Bose–Hubbard model on the lattice of corner-sharing octahedra at filling 1

Each site of the infinite lattice of corner-sharing octahedra (the anion sites of a cubic perovskite) holds any number of bosons, n = b†b. A site has 8 neighbours.
H = −Σ_⟨ij⟩ K_ij + Σ u_i, with K_ij = b_i†b_j + h.c. and u = 30n(n − 1).
Bound e, the lowest energy per site at mean density ⟨n⟩ = 1.

Bounds and percentage ranges are rounded outwards (lower ends down, upper ends up). Gaps and other percentages come from the printed numbers.

Anderson's bound writes H as a sum of overlapping cluster Hamiltonians h, each at least its lowest level. A chemical potential handles the density: replacing u by v = u − 4n shifts e by −4. Each h conserves N = Σ n, so small N can be diagonalized (levels at or near the minimum are rounded down, to certified floors). For the tail of large N, h is bounded by a sum of one-site floors, since ±K_ij ≤ n_i + n_j.
A bond has h = −K₁₂ + (1/8)(v₁ + v₂). On |1, 1⟩, |2, 0⟩ (symmetrized) it is [−1, −2; −2, 13/2]. For N = 0…2 the lowest levels are 0, −1.5001, −1.5001. For whole n the floor is 3.75n² − 5.25n ≥ 5n − 6.5 on each end, so h ≥ 5N − 13, which is at least 2 from N = 3 on. So e ≥ 4 + 4 × (−1.5001) ≥ −2.001.

For the star of bonds around a site, let h be 0.78u − 20.98n at the centre, plus the mean of 0.22u − 1.65n − 4K over its 8 neighbours. For N = 0…12 the lowest levels are 0, −21.076, −21.526, −21.924, −22.268, −22.558, −22.788, −22.953, −23.0442, −23.0446, −22.08, −20.989, −19.785, and none is below −18.474 from there to N = 17. For whole n the floor is 23.4n² − 48.38n ≥ 2n − 26.98 on the centre and 0.825n² − 1.53125n ≥ 2n − 3.7625 on each of 8 tips, so h ≥ 2N − 57.08, which is at least −21.08 from N = 18 on. The stars add up to H with u replaced by u − 22.63n, so e ≥ 22.63 − 23.0446 ≥ −0.415.

Trial states bound e from above. The best Gutzwiller product of one-site states that was found has n = 1. On-site energy 0 and hopping 0 give e ≤ 0.000. Products of clusters of 2 sites, holding 1/8 of the bonds, give −0.033. Those of 3 sites, holding 1/4 of the bonds, give −0.069. Those of 4 sites, holding 5/16 of the bonds, give −0.088. A pair gas starts from n = 1 everywhere, with energy 0. Exciting a bond to (|2, 0⟩ + |0, 2⟩)/√2 costs Δ = 60, with matrix element τ = 2. Let ψ be the square root of a distribution that excites disjoint bonds with weight y² each, y = 0.033. As ψ ≥ 0 and no off-diagonal element of H is positive, other hops can be dropped, and a bond that is excited with probability w adds at most w(Δ − 2τ/y). The monomer–dimer recursion gives w ≥ 0.001071. With 4 bonds per site that adds at most −0.262, so e ≤ −0.262.

In the table, a cluster's bonds first have equal weights within a class, each with its share of its ends. Then each u, n and bond gets its own weight. The chemical potential is optimized for every entry. Sectors up to the listed N are certified one by one, on symmetric states, which hold the lowest level by Perron–Frobenius. A star's rim is the bonds among its tips. Gaps from the reweighted bounds to −0.262 are relative to T = 0.519, the size of the retained hopping energy in the pair gas.
clusters | sites | N ≤ | states in the largest sector | e ≥ (equal) | e ≥ (reweighted) | gap | seconds
bonds | 2 | 24 | 13 | −2.001 | −2.001 | 335% | 0.05
triangles | 3 | 6 | 7 | −1.250 | −1.250 | 190% | 0.02
two triangles on one bond | 4 | 8 | 55 | −0.988 | −0.924 | 128% | 0.1
stars | 9 | 16 | 795 | −0.529 | −0.415 | 29% | 0.6
stars with their rims | 9 | 16 | 12901 | −0.647 | −0.415 | 29% | 5

Once averaged over the lattice's symmetries, a state has the same ⟨n⟩, ⟨u⟩ and ⟨K⟩ throughout each class, and reweighting exploits that. The optimum of the equally weighted stars has these uncertified averages:
part | averages | its best share of the class's u or K
α: 1 site of degree 8 | ⟨n⟩ = 1.00, ⟨u⟩ = 1.02 | 0.78
β: 8 sites of degree 1 | ⟨n⟩ = 1.00, ⟨u⟩ = 0.28 | 0.22
8 bonds α–β | ⟨K⟩ = 0.30 | 1.00
After reweighting, ⟨u⟩ = 0.64 on sites and ⟨K⟩ = 0.26 on bonds. Leaving the weights of n or of u unoptimized gives −0.490 or −0.529. With all weights free, also making equivalent sites agree on every P(n) up to n = 4 adds nothing visible. Thus −0.415 ≤ e ≤ −0.262, and the Gutzwiller bound is too high by 50% to 80% of T.

With the hopping scaled by s, using reweighted stars:
s | e ≥ | Gutzwiller e ≤ | its largest |⟨b⟩|
1/4 | −0.019 | 0.000 | 0
1/2 | −0.082 | 0.000 | 0
3/4 | −0.205 | 0.000 | 0
5/4 | −0.748 | 0.000 | 0
3/2 | −1.249 | −0.201 | 0.47
2 | −2.881 | −1.717 | 0.71
As e is concave in s, the true hopping energy at s = 1 is at least (−0.748 + 0.262)/0.25 = −1.944 and at most (−0.262 + 0.082)/0.5 = −0.36.